A two-dimensional donor in a disc with a magnetic field: hypervirial bounds

In effective atomic units, H = ½(−i∇ + A)² − 1/r acts in the 2D continuum region r < 1.5, with ψ = 0 at r = 1.5. The vector potential A_φ = ½r describes a uniform field B = 1. States go as e^(imφ). Use moments of the density to locate E, the lowest level with m = −1, and its force on the wall at r = R = 1.5, meaning −∂E/∂R at fixed potential. Levels are counted within that sector.

Bounds, including intermediate ones, are rounded outwards (lower ones down, upper ones up), and the e at which the search starts is rounded down. Gaps come from the printed numbers.

Here ½(m/r + A_φ)² = 0.5/r² − 0.5 + 0.125r². With r = 1.5x and e = 4.5E, u = √r × (radial function) obeys −u″ + Qu = eu, where Q = (3/4)/x² − 3/x − 9/4 + (81/64)x². Let ∫u² dx = 1 and w = u′(1)². For g(0) = 0, the commutator with g∂ + ∂g gives ⟨Dg⟩ = g(1)w, where Dg = ½g‴ + 2(e − Q)g′ − Q′g. So
  g = x: w = 2e + 3⟨1/x⟩ + 9/2 − (81/16)⟨x²⟩
  g = x²: w = 4e⟨x⟩ − (3/2)⟨1/x⟩ + 9 + 9⟨x⟩ − (243/32)⟨x³⟩
  g = x³: w = 6e⟨x²⟩ + 15⟨x⟩ + (27/2)⟨x²⟩ − (81/8)⟨x⁴⟩
  g = x⁴: w = 8e⟨x³⟩ + (15/2)⟨x⟩ + 21⟨x²⟩ + 18⟨x³⟩ − (405/32)⟨x⁵⟩
  g = x⁵: w = 10e⟨x⁴⟩ + 24⟨x²⟩ + 27⟨x³⟩ + (45/2)⟨x⁴⟩ − (243/16)⟨x⁶⟩
  g = x⁶: w = 12e⟨x⁵⟩ + (105/2)⟨x³⟩ + 33⟨x⁴⟩ + 27⟨x⁵⟩ − (567/32)⟨x⁷⟩
  g = x⁷: w = 14e⟨x⁶⟩ + 96⟨x⁴⟩ + 39⟨x⁵⟩ + (63/2)⟨x⁶⟩ − (81/4)⟨x⁸⟩
If Dg > 0 inside and g(1) ≤ 0, the two sides have opposite signs, so no level has that e. Dg is linear in e, so checking two energies excludes all between. The windows below are placed knowing the levels, from local-energy bounds.

The terms −0.5 + 0.125r² are at least −0.5. Removing the wall at r = 1.5 lowers every level, to the Coulomb level n = 1 + 1/2 = 3/2, so E ≥ −1²/(2·1.5²) − 0.5 ≥ −0.7223. The search therefore starts at e = −4.

g = x − 3x² + 2x³ has g(1) = 0 and
  x·Dg = e(2x − 12x² + 12x³) + 15/2 − (45/2)x + 3x² + (351/16)x³ + (729/32)x⁴ − (81/4)x⁵.
At e = −4 that is 15/2 − (61/2)x + 51x² − (417/16)x³ + (729/32)x⁴ − (81/4)x⁵, whose coefficients of x^j(1 − x)^(5 − j) are 15/2, 7, 4, 303/16, 1253/32, 143/32.
At e = 1 that is 15/2 − (41/2)x − 9x² + (543/16)x³ + (729/32)x⁴ − (81/4)x⁵, which stays above 0.028 on 0 < x < 1, coming closest near x = 0.49.
This excludes −4 ≤ e ≤ 1.

g = x + x² − 19x³ + 35x⁴ − 24x⁵ + 6x⁶ has g(1) = 0 and
  x·Dg = e(2x + 4x² − 114x³ + 280x⁴ − 240x⁵ + 72x⁶) + 3/2 + (27/2)x − (27/2)x² − (1641/16)x³ + (9261/32)x⁴ − (1197/8)x⁵ − (8991/32)x⁶ + (729/2)x⁷ − (1701/16)x⁸.
At e = 1 that is 3/2 + (31/2)x − (19/2)x² − (3465/16)x³ + (18221/32)x⁴ − (3117/8)x⁵ − (6687/32)x⁶ + (729/2)x⁷ − (1701/16)x⁸, which stays above 1.4 on 0 < x < 1, coming closest near x = 0.
At e = 3 that is 3/2 + (39/2)x − (3/2)x² − (7113/16)x³ + (36141/32)x⁴ − (6957/8)x⁵ − (2079/32)x⁶ + (729/2)x⁷ − (1701/16)x⁸, which stays above 0.12 on 0 < x < 1, coming closest near x = 0.51.
This excludes 1 ≤ e ≤ 3.

g = −12x³ + 57x⁴ − 97x⁵ + 71x⁶ − 19x⁷ has g(1) = 0 and
  x·Dg = e(−72x³ + 456x⁴ − 970x⁵ + 852x⁶ − 266x⁷) + (495/2)x² − 1293x³ + (4269/2)x⁴ − 1542x⁵ + (14547/32)x⁶ + (13995/16)x⁷ − (40257/32)x⁸ + (1539/4)x⁹.
At e = 15 that is (495/2)x² − 2373x³ + (17949/2)x⁴ − 16092x⁵ + (423507/32)x⁶ − (49845/16)x⁷ − (40257/32)x⁸ + (1539/4)x⁹, which stays above 2x² on 0 < x < 1, coming closest near x = 0.69.
At e = 21 that is (495/2)x² − 2805x³ + (23421/2)x⁴ − 21912x⁵ + (587091/32)x⁶ − (75381/16)x⁷ − (40257/32)x⁸ + (1539/4)x⁹, which stays above 0.91x² on 0 < x < 1, coming closest near x = 0.78.
This excludes 15 ≤ e ≤ 21.

Local-energy bounds show that the lowest level is the only one between e = 3 and 15, with the next Δ ≈ 32.9 higher. For each degree of g, linear programs extend chains of excluded windows inwards from those two values until the steps become small, each aimed part of the way to the known level and checked exactly. On what is left, any g with g(1) = 1 puts w between the extremes of Dg.
degree | new windows | e ≥ | e ≤ | gap/Δ | w ≥ | w ≤ | seconds
4 | 0 | 3 | 15 | 0.36 | 15 | 42 | 0.06
6 | 3 | 4 | 15 | 0.33 | 18 | 41 | 0.1
8 | 20 | 6.39 | 6.51 | 0.0036 | 22.36 | 22.61 | 0.4
10 | 14 | 6.417 | 6.461 | 0.0013 | 22.429 | 22.510 | 0.4
12 | 13 | 6.435 | 6.454 | 5.8e-4 | 22.463 | 22.497 | 0.5
14 | 8 | 6.4448 | 6.4523 | 2.3e-4 | 22.480 | 22.495 | 0.5
16 | 9 | 6.4485 | 6.4516 | 9.4e-5 | 22.4873 | 22.4930 | 0.8
The best of these give 1.43300 ≤ E ≤ 1.43369, and the force w/(2R³) = w/6.75 lies between 3.33145 and 3.33230.

The eigenfunction has e ≈ 6.45, ⟨1/x⟩ ≈ 2.211, ⟨x⟩ ≈ 0.5245 and ⟨x²⟩ ≈ 0.3046 (uncertified), so the first relation reads w ≈ 12.90 + 6.63 + 4.50 − 1.54 ≈ 22.5.